Two-sided Dirac bounds for a muon bound to a hollow Au nucleus

In the continuum in three dimensions (ħ = c = 1, unit mass), the radial Dirac equations are G′ + κG/r = (1 + E − V)F and F′ − κF/r = (1 − E + V)G, with V = −0.577/2.9 for r < 2.9 and −0.577/r beyond. This models a fixed nucleus with Z = 79, with rounded parameters and no other forces, and mc² is taken as 105.7 MeV. Bound the lowest level above −1 for κ = −1 (1s1/2), κ = −2 (2p3/2) and κ = 1 (2p1/2). Errors are relative to the binding energy 1 − E.

Bounds are rounded outwards (lower ones down, upper ones up). Errors come from the printed numbers.

Eliminating F shows that Q = ∫[(G′ + κG/r)²/(1 + E − V) + (1 − E + V)G²] dr vanishes on an eigenfunction. Its denominator is positive for E > −1, as V ≤ 0. Completing the square with any guess y(r) for −F/G gives Q ≥ ∫(1 + y²)(L − E)G² dr, where L = V + (1 − y² + y′ − 2κy/r)/(1 + y²). So E ≥ inf L. Since Q falls as E rises, any G with Q < 0 at a trial energy under 1 puts a level below it (Talman's minimax). Averages are taken in G². From a simple start, and with coefficients from convex optimization, each step adds the term that does best and can be rounded and proved in interval arithmetic, with near ties going to the shorter formula. A few of the others, picked by rank, are compared with it, using unrounded and uncertified optima. The tables give L at a few radii, the lower bound's error, and the time to round and prove it. Errors are measured from the middle of a validated node count's interval.

Take κ = −1 (1s1/2). As V ≥ −0.577/r, E ≥ √(1 − 0.577²) ≥ 0.8167 (96%).
1. With y = 0.2, L = V + (0.96 + 0.4/r)/1.04 ≥ 0.8567, tightest at r ≈ 2.9.
2. Adding r e^(−r) removes 83% of the error. That gain would be 76% as large with r/(100 + r²) and 22% with 1/(0.5 + r). With y = 0.2 − 0.4r e^(−r), y′ + 2y/r = 0.4/r + 0.4(r − 3)e^(−r) and L ≥ 0.8976, tightest at r ≈ 0.87, 2.9 and 6.1.
A node count gives 0.906257 < E < 0.906258.
step | L(0.9) | L(2.4) | L(4.2) | L(6.8) | L(10) | error | time
1 | 1.1515 | 0.8844 | 0.8773 | 0.8948 | 0.9038 | 53% | 10 ms
2 | 0.8979 | 0.9189 | 0.9027 | 0.8987 | 0.9041 | 9.2% | 0.1 s
G = r e^(−0.29r) has ⟨V⟩ ≈ −0.130834 and ⟨0.29²/(1.9104 − V)⟩ ≈ 0.041227, whose sum is below −0.0896, so E ≤ 0.9104 (4.4%). G = r e^(−0.431√(r² + 16)) has ⟨V⟩ ≈ −0.1399609 and ⟨(0.431r/√(16 + r²))²/(1.90639 − V)⟩ ≈ 0.0463471, whose sum is below −0.09361, so E ≤ 0.90639 (0.14%). The Schrödinger equation gives about 0.906808, rest mass included, which these bounds exclude even without the node count.

Take κ = −2 (2p3/2). As V ≥ −0.577/r, E ≥ √(1 − (0.577/2)²) ≥ 0.9574 (4.3%).
1. With y = 0.1474, L = V + (0.97827324 + 0.5896/r)/1.02172676 ≥ 0.9574, tightest at r = ∞.
2. Adding e^(−r) removes 11% of the error. That gain would be 7.9% as large with r e^(−2r). With y = 0.146 − 0.1e^(−r), y′ + 4y/r = 0.584/r + 0.1(r − 4)e^(−r)/r and L ≥ 0.9576, tightest at r ≈ 2.9 and 6.6.
A node count gives 0.9591528 < E < 0.9591529.
step | L(2) | L(5) | L(8.3) | L(13) | L(20) | error | time
1 | 1.0470 | 0.9575 | 0.9575 | 0.9575 | 0.9575 | 4.3% | 20 ms
2 | 1.0402 | 0.9578 | 0.9577 | 0.9579 | 0.9580 | 3.8% | 0.1 s
G = r² e^(−0.28r) has ⟨V⟩ ≈ −0.0791234 and ⟨0.28²/(1.95936 − V)⟩ ≈ 0.0384735, whose sum is below −0.04064, so E ≤ 0.95936 (0.51%). G = r² e^(−0.29√(r² + 4)) has ⟨V⟩ ≈ −0.07883887 and ⟨(0.29r/√(4 + r²))²/(1.959182 − V)⟩ ≈ 0.03802067, whose sum is below −0.040818, so E ≤ 0.959182 (0.071%).

Take κ = 1 (2p1/2).
1. With y = −1.39/r + 0.144, y′ − 2y/r = 4.17/r² − 0.288/r and L ≥ 0.9551, tightest at r ≈ 2.9 and 9.5.
2. Adding r e^(−2r) removes 24% of the error. That gain would be 72% as large with e^(−r). With y = −1.392/r + 0.14 − 0.6r e^(−2r), y′ − 2y/r = 4.176/r² − 0.28/r + 0.6(1 + 2r)e^(−2r) and L ≥ 0.9557, tightest at r ≈ 7.1.
3. Adding r/(1 + r²) removes 37% of the error. That gain would be 84% as large with r/(0.5 + r). With y = −1/r + 0.146 − 1.67r e^(−2r) − 0.454r/(1 + r²), y′ − 2y/r = 3/r² − 0.292/r + 1.67(1 + 2r)e^(−2r) + 0.454(1 + 3r²)/(1 + r²)² and L ≥ 0.9564, tightest at r ≈ 5.2.
A node count gives 0.9576027 < E < 0.9576028.
step | L(2) | L(4.7) | L(7.9) | L(12) | L(20) | error | time
1 | 1.0245 | 0.9568 | 0.9553 | 0.9553 | 0.9562 | 5.9% | 0.1 s
2 | 1.0190 | 0.9564 | 0.9558 | 0.9564 | 0.9577 | 4.5% | 0.2 s
3 | 1.0080 | 0.9565 | 0.9565 | 0.9565 | 0.9568 | 2.8% | 0.2 s
G = r² e^(−0.28r) has ⟨V⟩ ≈ −0.0791234 and ⟨(3/r − 0.28)²/(1.95787 − V)⟩ ≈ 0.0369871, whose sum is below −0.04213, so E ≤ 0.95787 (0.63%). G = r^2.24 e^(−0.322r) has ⟨V⟩ ≈ −0.08152312 and ⟨(3.24/r − 0.322)²/(1.957666 − V)⟩ ≈ 0.03918859, whose sum is below −0.042334, so E ≤ 0.957666 (0.15%).

Without the node counts, the best bounds above put E(−2) − E(−1) between 5.4 and 6.6 MeV, and E(1) − E(−2) between −0.30 and 0.01 MeV, which leaves the sign of this spin–orbit splitting open.